Moment hierarchy for a compass-type model on a partly bond-decorated lonsdaleite lattice, K = (−1, −1)

Spins 1/2 with Pauli matrices σ = (X, Y, Z) sit on the infinite lonsdaleite lattice with an extra site on each bond of one kind. Its 3D cell has ten sites (A1 to A4, B1 to B6), and B3(−1,0,0) is B3 shifted by (−1,0,0) cells. Each cell's 14 bonds form two symmetry classes:
class 1, K₁ = −1: x-bonds A1–B1, A1–B2, A1–B3(−1,0,0), A3–B4, A3–B5, A3–B6; y-bonds A2–B1(0,−1,0), A2–B2, A2–B3, A4–B4(0,−1,0), A4–B5, A4–B6(1,0,0) (making sheets)
class 2, K₂ = −1: x-bond A2–A4(0,0,−1); y-bond A1–A3 (original bonds, making dimers)
H = Σ K σᵞᵢσᵞⱼ counts each bond once. Here γ is the bond's own axis. Bound the ground-state energy per site, e.

Bounds and proved ranges are rounded outwards (lower ends down, upper ends up), and a tiny safety margin can shift even round values. Gaps and percentages come from the printed numbers.

Let k₁, k₂ be the means of ⟨σᵞσᵞ⟩ over each class. Then e = −1.2 k₁ − 0.2 k₂. A symmetry that permutes the bonds' axes permutes X, Y and Z with them, by a rotation that includes time reversal if the permutation is odd. Squares give a first bound. Products are symmetrized, so that anticommuting strings cancel, and a string outside H is bounded by ±1.
Call A1 site 0 and B1, B2, B3(−1,0,0), A3 sites 1 to 4, with T₁ = X₀X₁+X₀X₂+X₀X₃ and T₂ = Y₀Y₄. For V = −1.4 + 0.3 T₁ + T₂,
  0 ≤ V² = 1.96 − 0.84 T₁ − 2.8 T₂ + 0.09 T₁² + 0.6 T₁T₂ + T₂².
On average T₁ = 3k₁, T₂ = k₂, T₁² ≤ 9, T₁T₂ = 0 and T₂² = 1, so −2.52 k₁ − 2.8 k₂ ≥ −3.77.
Call B1 site 0 and A1, A2(0,1,0) sites 1 to 2, with T₁ = X₀X₁+Y₀Y₂. For V = −1.4 + T₁,
  0 ≤ V² = 1.96 − 2.8 T₁ + T₁².
On average T₁ = 2k₁ and T₁² = 2, so −5.6 k₁ ≥ −3.96.
Multiplying by 1/14 and 0.1821 and adding gives e ≥ −0.99041 + R, with the remainder R = −0.00024 k₁. Since k₁ ≤ 1, R ≥ −0.00024. So e ≥ −0.9907.

Any state bounds e from above. These repeat a unit along the given cell vectors, perhaps with commuting or disjoint gates on top, so that interval arithmetic can evaluate them on the infinite lattice.
optimized unit | repeated by | e ≤
ten unentangled spins | (1,0,0) (0,1,0) (0,0,1) | −0.8485
ten spins with 14 commuting gates exp(−iθSᶻSᶻ), one a bond, in local axes | (1,0,0) (0,1,0) (0,0,1) | −0.8717
one 11-site and one 9-site cluster | (1,0,0) (0,1,0) (0,0,2) | −0.8739
one 10-site cluster joined by one 4-site and two 3-site gates | (1,0,0) (0,1,0) (0,0,1) | −0.8858

The matrix ⟨P†Q⟩ over any list of operators is positive semidefinite in every state. A ground state averaged over symmetries keeps its energy, so entries can be equated under translations and 24 point operations, and many vanish or coincide by spin symmetries and time reversal. Optimizing over the remaining entries, or moments, is a semidefinite program, whose dual certificate is verified in interval arithmetic. Lists are centred on A1 and B1, with 1 included, and reach is the sum of an operator's sites' distances from the centre, in bonds. For example, with A1, B1, A3, B2 as sites 0 to 3, the matrix's real part includes
P \ Q | X₀ | X₁ | X₃ | iZ₀Y₂
X₀ | 1 | k₁ | k₁ | k₂
X₁ | k₁ | 1 | ⟨X₁X₃⟩ | 0
X₃ | k₁ | ⟨X₁X₃⟩ | 1 | 0
iZ₀Y₂ | k₂ | 0 | 0 | 1

rung | operators added (how many at each centre) | moments | e ≥ | relative gap to −0.8858 | uncertified k₁, k₂ | seconds
1 | X, Y, Z to reach 1 (15+9); H's own bond strings to reach 1 (4+2) | 3 | −0.9900 | 12% | 0.71, 0.71 | <0.1
2 | X, Y, Z to reach 7 (603+537); H's own bond strings to reach 13 (228+202) | 544 | −0.9900 | 12% | 0.71, 0.71 | 2
3 | other Pauli strings on bonds to reach 13 (1824+1616) | 548 | −0.9523 | 7.5% | 0.70, 0.54 | 2
4 | products of spins two steps apart to reach 6 (540+423) | 893 | −0.9407 | 6.2% | 0.70, 0.49 | 3
5 | three-spin products to reach 8 (972+783) | 973 | −0.9033 | 2.0% | 0.69, 0.37 | 6
6 | products of spins two steps apart to reach 12 (3294+3051); three-spin products to reach 17 (6804+6507) | 2041 | −0.9031 | 2.0% | 0.69, 0.37 | 31
Three-spin products live on connected triples.

Starting from rung 5's −0.9033, each group of operators is either dropped or extended by one shell, and the extensions' gains were used to choose rung 6:
operators | e ≥ if dropped | next reach (how many) | moments | e ≥ if extended
X, Y, Z | −0.9035 | not run | – | –
H's own bond strings | −0.9046 | not run | – | –
other Pauli strings on bonds | −0.9035 | not run | – | –
products of spins two steps apart | −0.9043 | 8 (1161+909) | 1125 | −0.9032
three-spin products | −0.9407 | 9 (1620+1269) | 1020 | −0.9033
Dropping three-spin products costs most, 0.0374 or 214% of that rung's gap. Adding other Pauli strings on bonds gained 0.0377 at first, but only 0.0002 of that is lost by dropping them now.

Rung 6 raises the −0.9907 worked out above to −0.9031, with a separate certificate that isn't printed. So −0.9031 ≤ e ≤ −0.8858, which is 0.0373 to 0.0546 below the unentangled state's −0.8485. Diagonalizing 10 sites with periods (1,0,0) (0,1,0) (0,0,1) gives an uncertified −0.8967. Minimizing and maximizing a mean under rung 5 and e ≤ −0.8858 bounds it too.
symmetry-averaged mean | rung 6, uncertified | best trial state | proved range
k₁ | 0.692 | 0.688 | 0.650 to 0.708
k₂ | 0.365 | 0.301 | 0.187 to 0.528

At other values of K₂, rung 5 and a state with commuting gates, its repeating unit and angles chosen afresh for each row, give these bounds, beside the rung's uncertified means:
K₂ | e ≥ | e ≤ | relative gap | k₁ | k₂
−1.75 | −0.9669 | −0.9178 | 5.3% | 0.67 | 0.48
−1.5 | −0.9439 | −0.8999 | 4.9% | 0.68 | 0.44
−1.25 | −0.9226 | −0.8845 | 4.3% | 0.68 | 0.41
−0.75 | −0.8861 | −0.8616 | 2.8% | 0.70 | 0.32
−0.5 | −0.8710 | −0.8544 | 1.9% | 0.70 | 0.28
0 | −0.8486 | −0.8485 | 0.012% | 0.71 | 0.00